Inner projections for two particles on a 4-sphere, with Rydberg-dressed repulsion

Two spin-½ fermions on the surface of a 4-sphere in ℝ⁵ have H = −½(∇₁² + ∇₂²) + V, with V = 50/(1 + r⁶) along the chord r, for unit radius. E is the second level of symmetry ³Pᵉ, whose states are functions of r times x₁y₂ − x₂y₁.

Bounds are rounded outwards (lower ones down, upper ones up). Gaps come from the printed numbers.

Write the state as f(r) times the free state with orbital momenta 1 and 1. On f, H = 4 + K + V, and means ⟨…⟩ have the weight r⁵(4 − r²)² on [0, 2]. Here Krᵏ = ¼k(k + 10) rᵏ − k(k + 4) rᵏ⁻², so Kr² = −12 + 6r², Kr³ = −21r + (39/4)r³ and Kr⁴ = −32r² + 14r⁴. Its levels are 0, 6, 14, 24, 36, … ⟨Krᵏ⟩ = 0 and ⟨r⟩ = 320/231 give ⟨r²⟩ = 2, ⟨r³⟩ = 1280/429, ⟨r⁴⟩ = 32/7, ⟨r⁵⟩ = 1024/143, ⟨r⁶⟩ = 80/7, ⟨r⁷⟩ = 4096/221, ⟨r⁸⟩ = 640/21, ⟨r⁹⟩ = 16384/323, ⟨r¹⁰⟩ = 256/3, ⟨r¹¹⟩ = 327680/2261, ⟨r¹²⟩ = 8192/33, ⟨r¹³⟩ = 1310720/3059 and ⟨r¹⁴⟩ = 8192/11.

Schwarz's inequality gives V ≥ |g⟩⟨g|/⟨g²/V⟩ for any g. Choosing g = (K − ε)f makes this weaker repulsion solvable: it lifts as many of K's levels above ε as the quadratic form G = ⟨fg⟩ + ⟨g²/V⟩ has negative directions. Try f = 1 − (1/2)r², with Kf = 6 − 3r² and 1/V = (1 + r⁶)/50:
⟨f²⟩ = ⟨1 − r² + (1/4)r⁴⟩ = 1 − 2 + 8/7 = 1/7
⟨(1 + r⁶)f²⟩ = ⟨1 − r² + (1/4)r⁴ + r⁶ − r⁸ + (1/4)r¹⁰⟩ = 17/7.
So G = (17/350)(ε − 6)² − (1/7)(ε − 6), negative from 6.000 to 8.941. Hence E − 4 ≥ 8.941.

At ε = 14.872, two of three levels must be lifted:
f = 1 − 1.463r² + 0.73288r³ − 0.045568r⁴
g ≈ 2.684 − 15.3905r + 14.4379r² − 3.75381r³ + 0.0397353r⁴ (used unrounded)
⟨fg⟩ ≈ −0.1153
⟨g²/V⟩ ≈ 0.08418;
f = 1 − 8.3067r² + 12.935r³ − 4.9184r⁴
g = 84.8084 − 271.635r + 231.0858424r² − 66.25307r³ + 4.2888448r⁴
⟨fg⟩ ≈ −8.61042
⟨g²/V⟩ ≈ 8.60905.
G ≈ [[−0.03112, 1.62×10⁻⁵], [1.62×10⁻⁵, −0.00137]] is negative definite, so E − 4 ≥ 14.872. Bazley's projection on 2, 3, 4, 8 and 16 of K's eigenfunctions gives 14.000, 14.292, 14.779, 14.90227 and 14.902593142.

Building f from the first n of 1, r², r³, …, with Rayleigh–Ritz in the same, encloses E − 4. Gaps are relative to V's shift of this level, about 8.90.
n | lower | upper | gap | time
3 | 13.99 | 16.25 | 25% | 20 ms
4 | 14.872 | 14.924 | 0.58% | 20 ms
6 | 14.8993 | 14.9031 | 0.043% | 30 ms
8 | 14.90213 | 14.90263 | 0.0056% | 40 ms
12 | 14.9025845 | 14.9025937 | 0.00010% | 80 ms
16 | 14.90259301 | 14.90259317 | 1.8×10⁻⁶% | 0.14 s
24 | 14.90259316104 | 14.90259316107 | 3.4×10⁻¹⁰% | 0.30 s
So 18.90259316104 ≤ E ≤ 18.90259316107.